Free energy of a spin-1/2 Heisenberg cluster on a ring of 8

Quantum spins a, b, c, d, e, f, g, h of size 1/2 have H = ΣJ S·S′ = a·b + c·d + e·f + g·h − (a·h + b·c + d·e + f·g). With ħ and Boltzmann's constant 1, bound F = −T ln Z at T = 1/2.

Bounds are rounded outwards (lower ones down, upper ones up), and the gaps between them come from the printed numbers.

There are 2⁸ = 256 states. With X = S(S + 1) = 3/4, the means mₙ of Hⁿ over them are m₁ = 0, m₂ = ΣJ²XX′/3 = (4×(3/4)² + 4×(3/4)²)/3 = 3/2 and, with no triangles, m₃ = −ΣJ³XX′/6 = −(4×(3/4)² − 4×(3/4)²)/6 = 0. Exact integer traces give the next ones as 93/16, 0, 2109/64, 0.

Adding angular momenta, a·b ≥ −3/4, −a·h ≥ −1/4, −b·c ≥ −1/4, c·d ≥ −3/4, −d·e ≥ −1/4, e·f ≥ −3/4, −f·g ≥ −1/4 and g·h ≥ −3/4, so H ≥ −4. Likewise a·b ≤ 1/4, −a·h ≤ 3/4, −b·c ≤ 3/4, c·d ≤ 1/4, −d·e ≤ 3/4, e·f ≤ 1/4, −f·g ≤ 3/4 and g·h ≤ 1/4, so H ≤ 4.

Z/256 is the mean over the spectrum of φ(x) = exp(−2x), whose derivatives alternate in sign. A Gauss, Radau or Lobatto rule replaces the spectrum by a few weighted nodes with the same first K moments. It fixes none, one or both of those two ends as nodes, and the others are the roots of an orthogonal polynomial. By Hermite's remainder it overestimates Z if it has a node at −4, and otherwise underestimates it.
K = 2: Radau gives (3/35) φ(−4) + (32/35) φ(3/8) ≈ 255.51 + 0.43, so F ≥ −5.546.
   Radau gives (32/35) φ(−3/8) + (3/35) φ(4) ≈ 1.936 + 3×10⁻⁵, so F ≤ −3.102.
K = 3: Lobatto gives (3/64) φ(−4) + (29/32) φ(0) + (3/64) φ(4) ≈ 139.7 + 0.9 + 2×10⁻⁵, so F ≥ −5.246.
   Gauss, from the roots of 2x² − 3, gives 0.5000 φ(−√6/2) + 0.5000 φ(√6/2) ≈ 5.791 + 0.043, so F ≤ −3.654.
K = 4: Radau, from the roots of 232x² − 152x − 291, gives (19/1343) φ(−4) + 0.6071 φ(−0.8393) + 0.3788 φ(1.494) ≈ 42.17 + 3.25 + 0.02, so F ≥ −4.681.
   Radau, from the roots of 232x² + 152x − 291, gives 0.37879 φ(−1.4945) + 0.6071 φ(0.8393) + (19/1343) φ(4) ≈ 7.525 + 0.113 + 5×10⁻⁶, so F ≤ −3.789.
K = 5: Lobatto, from the roots of 232x² − 291, gives (57/6842) φ(−4) + 0.49167 φ(−√16878/116) + 0.49167 φ(√16878/116) + (57/6842) φ(4) ≈ 24.83 + 4.62 + 0.05 + 3×10⁻⁶, so F ≥ −4.465.
   Gauss, from the roots of 8x³ − 31x, gives 0.19355 φ(−√62/4) + (19/31) φ(0) + 0.1935 φ(√62/4) ≈ 9.922 + 0.613 + 0.004, so F ≤ −3.950.
K = 6: Radau, from the roots of x³ − 0.8753x² − 3.302x + 1.098, gives 0.003376 φ(−4) + 0.2889 φ(−1.606) + 0.5704 φ(0.3156) + 0.1373 φ(2.166) ≈ 10.06 + 7.17 + 0.30 + 0.002, so F ≥ −4.205.
   Radau, from the roots of x³ + 0.875271x² − 3.30155x − 1.09786, gives 0.13732 φ(−2.1657) + 0.5704 φ(−0.3156) + 0.2889 φ(1.606) + 0.003376 φ(4) ≈ 10.44 + 1.07 + 0.01 + 1×10⁻⁶, so F ≤ −3.994.

Twenty traces took 0.02 s. Gaps are relative to −T ln 256 − F, which is 1.28 at the last row's midpoint, and some odd K are skipped.
K | F ≥ | F ≤ | gap
6 | −4.205 | −3.994 | 16%
7 | −4.130 | −4.034 | 7.5%
8 | −4.079 | −4.046 | 2.6%
9 | −4.066 | −4.053 | 1.0%
10 | −4.0590 | −4.0556 | 0.27%
12 | −4.05698 | −4.05672 | 0.020%
14 | −4.056820 | −4.056808 | 0.00094%
16 | −4.05681243 | −4.05681210 | 2.6×10⁻⁵%
For the lower bound at K = 6, the floor −3.31 from a certified diagonalization gives −4.118.

The susceptibility has χT = tr M²e^(−H/T)/Z, with M = ΣSᶻ. The same rules bound that trace, on the spectrum weighted by M², and it is divided by the opposite bound on Z. The mean of M² over all states is ΣX/3 = 2, that of M²H is (2/9)ΣJXX′ = 0, and higher powers of H give 2, 0, 21/4, 0. With K = 12:
T | F ≥ | F ≤ | χT ≥ | χT ≤
2 | −11.461 | −11.460 | 1.881 | 1.882
1 | −6.261 | −6.260 | 1.589 | 1.590
1/2 | −4.057 | −4.056 | 0.926 | 0.928
1/4 | −3.43 | −3.38 | 0.20 | 0.26
1/8 | −3.60 | −3.24 | 0.001 | 1.13